Moment bounds for a dimer of edge-sharing t₂g ions with seven electrons

The cluster has six orbitals and seven electrons, with model parameters in eV:
- ion A: orbitals xz, yz and xy at ε = 0, with xz and yz raised by 0.5; U = 3, J = 0.7
- ion B: orbitals xz, yz and xy at ε = −1, with xz and yz raised by 0.5; U = 3, J = 0.7
Each atom has Σ εᵢnᵢ + U Σ nᵢ↑nᵢ↓, plus Kanamori's (U − 5J/2)nᵢnⱼ − 2J Sᵢ·Sⱼ + J(c†ᵢ↑c†ᵢ↓cⱼ↓cⱼ↑ + h.c.) for each pair of its orbitals. The hopping −t Σσ (c†ᵢσ cⱼσ + h.c.) has t = 1.4 for A(xy)–B(xy); t = −0.2 for A(xz)–B(yz) and A(yz)–B(xz).

E(S) is this finite model's lowest energy with total spin S, measured from 9.6 eV, the rounded minimum without hopping. Do high-degree operators on single atoms or bilinears between atoms give the better lower bound?

Bounds are rounded outwards (lower ones down, upper ones up). Gaps and percentages come from the printed numbers.

Writing n(s) for n electrons with spin s, the interacting atoms have these lowest energies at and near their fillings:
- A: 2(0) at 2.545; 2(1) at 1.4; 3(1/2) at 5.640; 3(3/2) at 3.7; 4(0) at 11.3; 4(1) at 9.9
- B: 3(1/2) at 2.640; 3(3/2) at 0.7; 4(0) at 7.3; 4(1) at 5.9; 5(1/2) at 12.5

Without hopping, a lowest state has 3(3/2) on A and 4(1) on B, at 3.7 + 5.9. With it, numerical eigenvectors give E(1/2) ≤ −0.71412, E(3/2) ≤ −0.84541 and E(5/2) ≤ −0.98660. For certified lower bounds we minimize ⟨H⟩ over symmetric moments that make ⟨X†Y⟩ positive semidefinite for X and Y in one list for the whole cluster, in a state annihilated by Σnᵢ − 7, by the total Sᶻ − S and S⁺, and by operators that lead to an impossible sector. The list always has 1, c, c† and the bilinears within each atom.

One route adds the bilinears between atoms, which gives the D, Q and G conditions. The other makes each interacting atom's density matrix positive, and adds the spin-½ parts of its cubic operators c†cc and quintic ones c†c†ccc, with adjoints, in which just one orbital, a hopping one, appears an odd number of times. For example, with A's orbitals numbered in order, the commutator of c₁↑ with that atom's energy is 0.5c₁↑ + 3n₁↓c₁↑ + 0.9n₂↑c₁↑ + 1.6n₂↓c₁↑ − 0.7S⁻₂c₁↓ + 0.7c†₁↓c₂↓c₂↑ + 0.9n₃↑c₁↑ + 1.6n₃↓c₁↑ − 0.7S⁻₃c₁↓ + 0.7c†₁↓c₃↓c₃↑. Spin dressing adds Sᶻc↑ + S⁻c↓, with an ion's spin and another atom's hopping electron.

constraints | moments for each S | seconds | E(1/2) ≥ | E(3/2) ≥ | E(5/2) ≥ | gap/|E(3/2)|
atomic density matrices | 176, 176, 176 | 0.8 | −2.631 | −1.948 | −0.98662 | 130%
those + cubic | 368, 368, 368 | 1.6 | −1.242 | −1.205 | −0.98661 | 43%
those + cubic + quintic | 2368, 2368, 2368 | 92 | −1.195 | −1.156 | −0.98661 | 37%
DQG | 156, 156, 156 | 0.4 | −0.883 | −0.84595 | −0.98661 | 0.064%
DQG + atomic density matrices | 232, 232, 232 | 1.0 | −0.870 | −0.84595 | −0.98661 | 0.064%
both routes | 2380, 2380, 2380 | 167 | −0.7830 | −0.84558 | −0.98661 | 0.020%
both + spin dressing | 2592, 2592, 2592 | 193 | −0.7648 | −0.84554 | −0.98661 | 0.015%

For the quartet, which hopping takes down to −0.845 eV, the atomic route leaves 575 times the gap that DQG does. The trial states put the quartet 141.19 meV above the sextet, and the table proves at least 141.06 meV. These are some uncertified optimal moments for S = 3/2, each rounded on its own, where a hop is Σσ (c†c + h.c.).

mean of | first row | with cubic | DQG | last row | trial state, symmetrized
electrons in A(xz) | 1.000 | 1.017 | 0.998 | 0.998 | 0.998
electrons in A(xy) | 1.024 | 1.283 | 1.292 | 1.293 | 1.293
electrons in B(xz) | 1.343 | 1.088 | 1.003 | 1.002 | 1.002
electrons in B(xy) | 1.290 | 1.507 | 1.705 | 1.706 | 1.707
spin squared on A | 3.511 | 3.099 | 3.172 | 3.173 | 3.174
spin squared on B | 2.009 | 2.530 | 2.381 | 2.382 | 2.382
hop A(xz)–B(yz) | −0.481 | −0.355 | −0.213 | −0.211 | −0.210
hop A(xy)–B(xy) | 1.631 | 1.148 | 0.861 | 0.861 | 0.861
spin product of A and B | −0.885 | −0.939 | −0.902 | −0.903 | −0.903

Scaling every hopping changes the comparison as follows, leaving out S = 5/2 (within 1 meV throughout).

S | factor | E(S) ≤ | with cubic | gap | DQG | gap
1/2 | 0.25 | −0.0512 | −0.1162 | 127% | −0.0543 | 6.1%
1/2 | 0.5 | −0.1966 | −0.416 | 112% | −0.2085 | 6.1%
1/2 | 2 | −3.2702 | −3.690 | 13% | −3.435 | 5.0%
1/2 | 4 | −9.3659 | −9.845 | 5.1% | −9.491 | 1.3%
3/2 | 0.25 | −0.07507 | −0.1172 | 56% | −0.07540 | 0.44%
3/2 | 0.5 | −0.27038 | −0.410 | 52% | −0.27072 | 0.13%
3/2 | 2 | −3.0558 | −3.351 | 9.7% | −3.0679 | 0.40%
3/2 | 4 | −8.7899 | −8.8435 | 0.61% | −8.7930 | 0.035%